Two-dimensional H₂⁺ at a bond length of 8, odd in x and z: bounding the mean of (2z² − x²)/2 from both sides by a moment bootstrap

An electron moves in the xz plane around two fixed nuclei on the z axis: A, of charge 1, at z = −4, and B, of charge 1, at z = 4. Its distances are a from A and b from B. E is the lowest level that is odd in x and z. In atomic units, without the constant Coulomb energy between A and B,
  H = −∇²/2 + V, with V = −1/a − 1/b.
Take it as known from a trial state that E ≤ −0.334018. The trial state's other means are not bounds, however. The task is to bound the mean of (2z² − x²)/2 in the exact state, without a basis set.

Use the elliptic coordinates λ = (a + b)/8 and μ = (a − b)/8, and let p = λ² − μ², so that λ ≥ 1, −1 ≤ μ ≤ 1 and V = −λ/(2p). The lowest state is unique and has no nodes beyond those that its symmetry forces, so it is χ times a function of λ and μ that is even in μ, where χ = xz. As ∇²χ = 0, ∇²(χf) = χΔf, where Δf = ∇²f + 2∇χ·∇f/χ. Then
  |∇λ|² = (λ² − 1)/(16p), |∇μ|² = (1 − μ²)/(16p), ∇λ·∇μ = 0, Δλ = 5λ/(16p) − 1/(8λp), Δμ = 1/(8μp) − 5μ/(16p).
The quantity to bound is the mean of O = 8 − 8λ² − 8μ² + 24λ²μ². In the trial state, which comes from a large variational calculation, this mean is about 14.9 (computed).

Let ψ be the lowest state, ⟨X⟩ the mean of X with weight |ψ|², and g = ∇ ln(ψ/χ). For any function f, ⟨f(H − E)⟩ = 0, which after integrating by parts reads
  ⟨f|g|²/2 + f(V − E) − Δf/4⟩ = 0.
For any vector field Y, integrating by parts gives
  ⟨Y·g + div Y/2⟩ = 0,
where div includes the weight |χ|², so that div(h∇v) = ∇h·∇v + hΔv. Here Y and ∇f must stay bounded near the charges, have no jumps, and grow at most like a power, so that no boundary term is left. The bootstrap keeps a few of these identities, forgets that they come from a wave function, and allows any probability distribution of the configuration and of g that satisfies them. The bound is the most extreme mean of any allowed distribution. An identity that this distribution already satisfies can't improve it alone. One that it violates may not either, if other distributions tie with it. To prove a bound, add the identities with multipliers, so that f and Y become sums. Completing the square in g gives
  ⟨f(V − E) − Δf/4 + div Y/2 − |Y|²/(2f)⟩ ≤ 0, provided that f ≥ 0.
As f ≥ 0, this stays true with E raised to −0.334018. Call the function in these brackets U. Then if O + U ≥ C everywhere, ⟨O⟩ ≥ C, and if O − U ≤ C everywhere, ⟨O⟩ ≤ C. “Proved” means that this was verified rigorously for all configurations by Bernstein subdivision. Proved bounds are rounded outwards. Limits are for ε → 0⁺, and a vanishing probability can still add to a mean that is large there. The distributions are rounded, so they meet even the kept identities only to within about 3% of their terms.

Each round scans a list of 26 simple identities for single additions, taking each f with its matching Y. It also looks for groups, by adding all the identities up to some degree and, if they gain, dropping the least useful in turn. It sets aside additions that gain too little, are numerically doubtful, or would bring more than 6 new identities or 14 in all. Of the rest it keeps the one with the largest estimate of ln(old gap/new gap)/(n + 1), even if another has a better bound. Here n is the number of identities added, and the gap is to the trial state's mean of O. Any other additions shown are picked afterwards, and only if their bounds are worse and don't nearly tie. The tests on the distributions also come afterwards, and play no part in the choice.

First the lower bound. Start with (1) and (2):
  (1) f = 1: ⟨|g|²⟩/2 − ⟨λ/p⟩/2 − E = 0.
  (2) Y = ∇λ: ⟨∇λ·g⟩ + 5⟨λ/p⟩/32 − ⟨1/(λp)⟩/16 = 0.
No bound is found with these alone, so the search first adds (3) and (4):
  (3) f = λ³: ⟨λ³|g|²⟩/2 + 3⟨λ/p⟩/16 − 21⟨λ³/p⟩/64 − ⟨λ⁴/p⟩/2 − E⟨λ³⟩ = 0.
  (4) Y = λ³∇λ: ⟨λ³∇λ·g⟩ + ⟨λ⁴/p⟩/4 − 5⟨λ²/p⟩/32 = 0.
With f = 32λ³ − 26 and Y = (100λ³ − 7)∇λ, ⟨O⟩ ≥ −4.9 is proved.
The allowed distribution with the smallest ⟨O⟩ is about this one (computed), which no wave function has:
  probability 0.76 at λ = 1.57, μ = 0 (in the midplane), with g = −3.88∇λ
  probability 0.24 at λ = 1.07, μ = 1 (on the axis, 0.28 from B), with g = −8.75∇λ

Round 1. Some of the candidate identities, tested on this distribution with E = −0.334018:
  (5) f = λ: ⟨λ|g|²⟩/2 + ⟨1/(λp)⟩/32 − 5⟨λ/p⟩/64 − ⟨λ²/p⟩/2 − E⟨λ⟩ = 0.
    Here the left side is 0.95 + 0.05 − 0.18 − 1.33 + 0.48 ≈ −0.03.
  (6) Y = λ∇λ: ⟨λ∇λ·g⟩ + 3⟨λ²/p⟩/16 − 3⟨1/p⟩/32 = 0.
    Here the left side is −0.312 + 0.498 − 0.184 ≈ 0.002.
  (7) Y = μ∇μ: ⟨μ∇μ·g⟩ + 3⟨1/p⟩/32 − 3⟨μ²/p⟩/16 = 0.
    Here the left side is 0 + 0.184 − 0.311 ≈ −0.127.
Adding identities to those kept so far would give (computed):
  (5) and (6): ⟨O⟩ ≥ −4.4
  (6): no gain (meaning under about 1% of what is left to gain)
  (7): ⟨O⟩ ≥ 7.0
Keep (7). With f = 514 + 76.5λ³ and Y = (2100 + 250λ³)∇λ − 1000μ∇μ, ⟨O⟩ ≥ 6.8 is proved.
The allowed distribution with the smallest ⟨O⟩ is about this one (computed), which no wave function has:
  probability 0.53 at λ = 1.31, μ = 0.86 (1.8 from B), with g = −3.88∇λ + 1.25∇μ
  probability 0.32 at λ = 1.66, μ = 0 (in the midplane), with g = −3.75∇λ
  probability 0.15 at λ = 1, μ = 0.75 (between A and B, 1.0 from B), with g = −3.98∇λ + 1.27∇μ
  probability 0.13ε³ at λ = 1/ε + 1, μ = 0 (far away, in the midplane), with g = −3.27∇λ

Round 2. Some of the candidate identities, tested on this distribution with E = −0.334018:
  (8) f = λ²μ²: ⟨λ²μ²|g|²⟩/2 − 3⟨λ²/p⟩/32 + 3⟨μ²/p⟩/32 − ⟨λ³μ²/p⟩/2 − E⟨λ²μ²⟩ = 0.
    Here the left side is 0.245 − 0.149 + 0.056 − 0.548 + 0.253 ≈ −0.143.
  (9) f = μ²: ⟨μ²|g|²⟩/2 − 3⟨1/p⟩/32 + 3⟨μ²/p⟩/16 − ⟨λμ²/p⟩/2 − E⟨μ²⟩ = 0.
    Here the left side is 0.145 − 0.094 + 0.111 − 0.359 + 0.159 ≈ −0.038.
  (10) Y = μ²∇λ: ⟨μ²∇λ·g⟩ + 5⟨λμ²/p⟩/32 − ⟨μ²/(λp)⟩/16 = 0.
    Here the left side is −0.070 + 0.112 − 0.031 ≈ 0.011.
  (11) Y = λ²μ²∇λ: ⟨λ²μ²∇λ·g⟩ + 7⟨λ³μ²/p⟩/32 − ⟨λμ²/p⟩/8 = 0.
    Here the left side is −0.120 + 0.240 − 0.090 ≈ 0.030.
  (12) Y = λμ∇μ: ⟨λμ∇μ·g⟩ + 3⟨λ/p⟩/32 − 3⟨λμ²/p⟩/16 = 0.
    Here the left side is 0.021 + 0.117 − 0.135 ≈ 0.003.
  (6) as above.
    Here the left side is −0.203 + 0.299 − 0.094 ≈ 0.002.
Adding identities to those kept so far would give (computed):
  (9) and (10): ⟨O⟩ ≥ 8.4
  (8) and (11): ⟨O⟩ ≥ 11.2
  (12): ⟨O⟩ ≥ 7.2
  (6): no gain
Keep (8) and (11). Leaving one of them out would give, for example (computed):
  (8) alone: ⟨O⟩ ≥ 9.8
  (11) alone: ⟨O⟩ ≥ 8.0
With f = 174.4 + 26.3λ³ − 80λ²μ² and Y = (640 + 72λ³ − 200λ²μ²)∇λ − 200μ∇μ, ⟨O⟩ ≥ 11 is proved.
The allowed distribution with the smallest ⟨O⟩ is about this one (computed), which no wave function has:
  probability 0.61 at λ = 1.38, μ = 0.79 (2.4 from B), with g = −3.98∇λ + 1.1∇μ
  probability 0.19 at λ = 1, μ = 0.78 (between A and B, 0.88 from B), with g = −3.88∇λ + ∇μ
  probability 0.15 at λ = 1.77, μ = 0 (in the midplane), with g = −3.25∇λ
  probability 0.05 at λ = 1.6, μ = 1 (on the axis, 2.4 from B), with g = −5.47∇λ + 2.59∇μ

Round 3. Some of the candidate identities, tested on this distribution with E = −0.334018:
  (12) as above.
    Here the left side is 0.023 + 0.120 − 0.142 ≈ 0.001.
  (13) Y = μ³∇μ: ⟨μ³∇μ·g⟩ + 5⟨μ²/p⟩/32 − ⟨μ⁴/p⟩/4 = 0.
    Here the left side is 0.0117 + 0.0976 − 0.0993 ≈ 0.0100.
  (14) Y = λ²∇λ: ⟨λ²∇λ·g⟩ + 7⟨λ³/p⟩/32 − ⟨λ/p⟩/8 = 0.
    Here the left side is −0.313 + 0.467 − 0.160 ≈ −0.006.
  (6) as above.
    Here the left side is −0.212 + 0.305 − 0.098 ≈ −0.005.
Adding identities to those kept so far would give (computed):
  (12): no gain
  (13): ⟨O⟩ ≥ 12.3
  (14): ⟨O⟩ ≥ 11.4
  (6): ⟨O⟩ ≥ 11.8
Keep (13). With f = 225.6 + 31λ³ − 103λ²μ² and Y = (820 + 96λ³ − 300λ²μ²)∇λ + (130μ³ − 380μ)∇μ, ⟨O⟩ ≥ 12.2 is proved.
The allowed distribution with the smallest ⟨O⟩ is about this one (computed), which no wave function has:
  probability 0.675 at λ = 1.42, μ = 0.8 (2.5 from B), with g = −3.9∇λ + 1.31∇μ
  probability 0.21 at λ = 1, μ = 0.6 (between A and B, 1.6 from B), with g = −3.68∇λ + 0.91∇μ
  probability 0.092 at λ = 1.88, μ = 0 (in the midplane), with g = −3.38∇λ
  probability 0.023 at λ = 1.58, μ = 1 (on the axis, 2.3 from B), with g = −4.96∇λ + 2.75∇μ
  probability 0.32ε at λ = 1 + ε, μ = 1 (at B), with g = −4.01∇λ + 1.63∇μ

Round 4. Some of the candidate identities, tested on this distribution with E = −0.334018:
  (6) as above.
    Here the left side is −0.210 + 0.301 − 0.096 ≈ −0.005.
  (14) as above.
    Here the left side is −0.312 + 0.465 − 0.157 ≈ −0.004.
  (5) as above.
    Here the left side is 0.428 + 0.027 − 0.098 − 0.804 + 0.460 ≈ 0.013.
  (10) as above.
    Here the left side is −0.085 + 0.117 − 0.032 ≈ 0.000.
Adding identities to those kept so far would give (computed):
  (6) and (14): ⟨O⟩ ≥ 13.76
  (5) and (6): ⟨O⟩ ≥ 12.84
  (6): ⟨O⟩ ≥ 12.67
  (14): ⟨O⟩ ≥ 12.42
  (10): no gain
Keep (6) and (14). With f = 710 + 31.1λ³ − 107λ²μ² and Y = (3699 − 1900λ + 1000λ² − 80λ³ − 280λ²μ²)∇λ + (310μ³ − 1300μ)∇μ, ⟨O⟩ ≥ 13.71 is proved.

Now the upper bound. Start with (1) and (2).
No bound is found with these alone, so the search first adds (3) and (4).
With f = 35λ³ − 32 and Y = (80λ³ − 4)∇λ, ⟨O⟩ ≤ 53 is proved.
The allowed distribution with the largest ⟨O⟩ is about this one (computed), which no wave function has:
  probability 0.926 at λ = 1.85, μ = 1 (on the axis, 3.4 from B), with g = −2.65∇λ
  probability 0.074 at λ = 1.03, μ = 1 (on the axis, 0.12 from B), with g = −13.4∇λ

Round 1. Some of the candidate identities, tested on this distribution with E = −0.334018:
  (15) Y = λ²μ∇μ: ⟨λ²μ∇μ·g⟩ + 3⟨λ²/p⟩/32 − 3⟨λ²μ²/p⟩/16 = 0.
    Here the left side is 0 + 0.244 − 0.487 ≈ −0.243.
  (6) as above.
    Here the left side is −0.348 + 0.487 − 0.150 ≈ −0.011.
  (16) f = λ²: ⟨λ²|g|²⟩/2 + 3⟨1/p⟩/32 − 3⟨λ²/p⟩/16 − ⟨λ³/p⟩/2 − E⟨λ²⟩ = 0.
    Here the left side is 1.14 + 0.15 − 0.49 − 1.87 + 1.08 ≈ 0.01.
  (14) as above.
    Here the left side is −0.591 + 0.820 − 0.245 ≈ −0.016.
  (7) as above.
    Here the left side is 0 + 0.150 − 0.300 ≈ −0.150.
Adding identities to those kept so far would give (computed):
  (15): ⟨O⟩ ≤ 22
  (6): ⟨O⟩ ≤ 49
  (14) and (16): ⟨O⟩ ≤ 48
  (7): ⟨O⟩ ≤ 34
Keep (15). With f = 142 + 37λ³ and Y = (600 + 100λ³)∇λ − 330λ²μ∇μ, ⟨O⟩ ≤ 22.3 is proved.
The allowed distribution with the largest ⟨O⟩ is about this one (computed), which no wave function has:
  probability 0.829 at λ = 1.37, μ = 0.8 (2.3 from B), with g = −3.61∇λ + 2.09∇μ
  probability 0.086 at λ = 2.3, μ = 1 (on the axis, 5.2 from B), with g = −3.07∇λ + 2.95∇μ
  probability 0.085 at λ = 1, μ = 0.86 (between A and B, 0.56 from B), with g = −3.91∇λ + 1.59∇μ

Round 2. Some of the candidate identities, tested on this distribution with E = −0.334018:
  (7) as above.
    Here the left side is 0.032 + 0.095 − 0.129 ≈ −0.002.
  (11) as above.
    Here the left side is −0.247 + 0.347 − 0.109 ≈ −0.009.
  (8) as above.
    Here the left side is 0.466 − 0.158 + 0.065 − 0.794 + 0.506 ≈ 0.085.
  (16) as above.
    Here the left side is 0.65 + 0.10 − 0.32 − 1.15 + 0.70 ≈ −0.02.
  (14) as above.
    Here the left side is −0.336 + 0.502 − 0.161 ≈ 0.005.
  (5) as above.
    Here the left side is 0.438 + 0.026 − 0.101 − 0.845 + 0.474 ≈ −0.008.
  (6) as above.
    Here the left side is −0.220 + 0.317 − 0.095 ≈ 0.002.
Adding identities to those kept so far would give (computed):
  (7): no gain
  (14) and (16): ⟨O⟩ ≤ 21.7
  (5) and (6): ⟨O⟩ ≤ 21.5
  (8) and (11): ⟨O⟩ ≤ 18.0
Keep (8) and (11). Leaving one of them out would give, for example (computed):
  (11) alone: ⟨O⟩ ≤ 21.5
  (8) alone: ⟨O⟩ ≤ 20.3
With f = 25 + 18.4λ³ + 73λ²μ² and Y = (220 + 60λ³ + 180λ²μ²)∇λ − 190λ²μ∇μ, ⟨O⟩ ≤ 18.2 is proved.
The allowed distribution with the largest ⟨O⟩ is left out, because once rounded it would make an addition that gains look useless.

Round 3. Adding identities to those kept so far would give (computed):
  (5) and (6): ⟨O⟩ ≤ 17.2
  (6): ⟨O⟩ ≤ 18.0
  (10): ⟨O⟩ ≤ 16.7
Keep (10). With f = 135.8 + 2.2λ³ + 95λ²μ² and Y = (439 + 300μ² + 7λ³ + 220λ²μ²)∇λ − 280λ²μ∇μ, ⟨O⟩ ≤ 16.69 is proved.
The allowed distribution with the largest ⟨O⟩ is about this one (computed), which no wave function has:
  probability 0.719 at λ = 1.4, μ = 0.68 (2.9 from B), with g = −3.49∇λ + 1.64∇μ
  probability 0.19 at λ = 1.71, μ = 1 (on the axis, 2.8 from B), with g = −3.34∇λ + 1.93∇μ
  probability 0.091 at λ = 1, μ = 0.3 (between A and B, 2.8 from B), with g = −3.36∇λ + 0.57∇μ
  probability 0.49ε at λ = 1 + ε, μ = 1 (at B), with g = −4.15∇λ + 1.2∇μ
  probability 0.21ε³ at λ = 1/ε + 1, μ = 1 (far away, on the axis, on the side of B), with g = −3.18∇λ

Round 4. Some of the candidate identities, tested on this distribution with E = −0.334018:
  (17) Y = μ⁵∇μ: ⟨μ⁵∇μ·g⟩ + 7⟨μ⁴/p⟩/32 − 5⟨μ⁶/p⟩/16 = 0.
    Here the left side is 0.004 + 0.098 − 0.122 ≈ −0.020.
  (7) as above.
    Here the left side is 0.019 + 0.087 − 0.108 ≈ −0.002.
Adding identities to those kept so far would give (computed):
  (17): ⟨O⟩ ≤ 16.08
  (7): ⟨O⟩ ≤ 16.43
Keep (17). With f = 140.4 + 0.06λ³ + 123λ²μ² and Y = (473 + 300μ² + 320λ²μ²)∇λ + (−270λ²μ − 50μ⁵)∇μ, ⟨O⟩ ≤ 16.14 is proved.

Together, 13.71 ≤ ⟨O⟩ ≤ 16.14.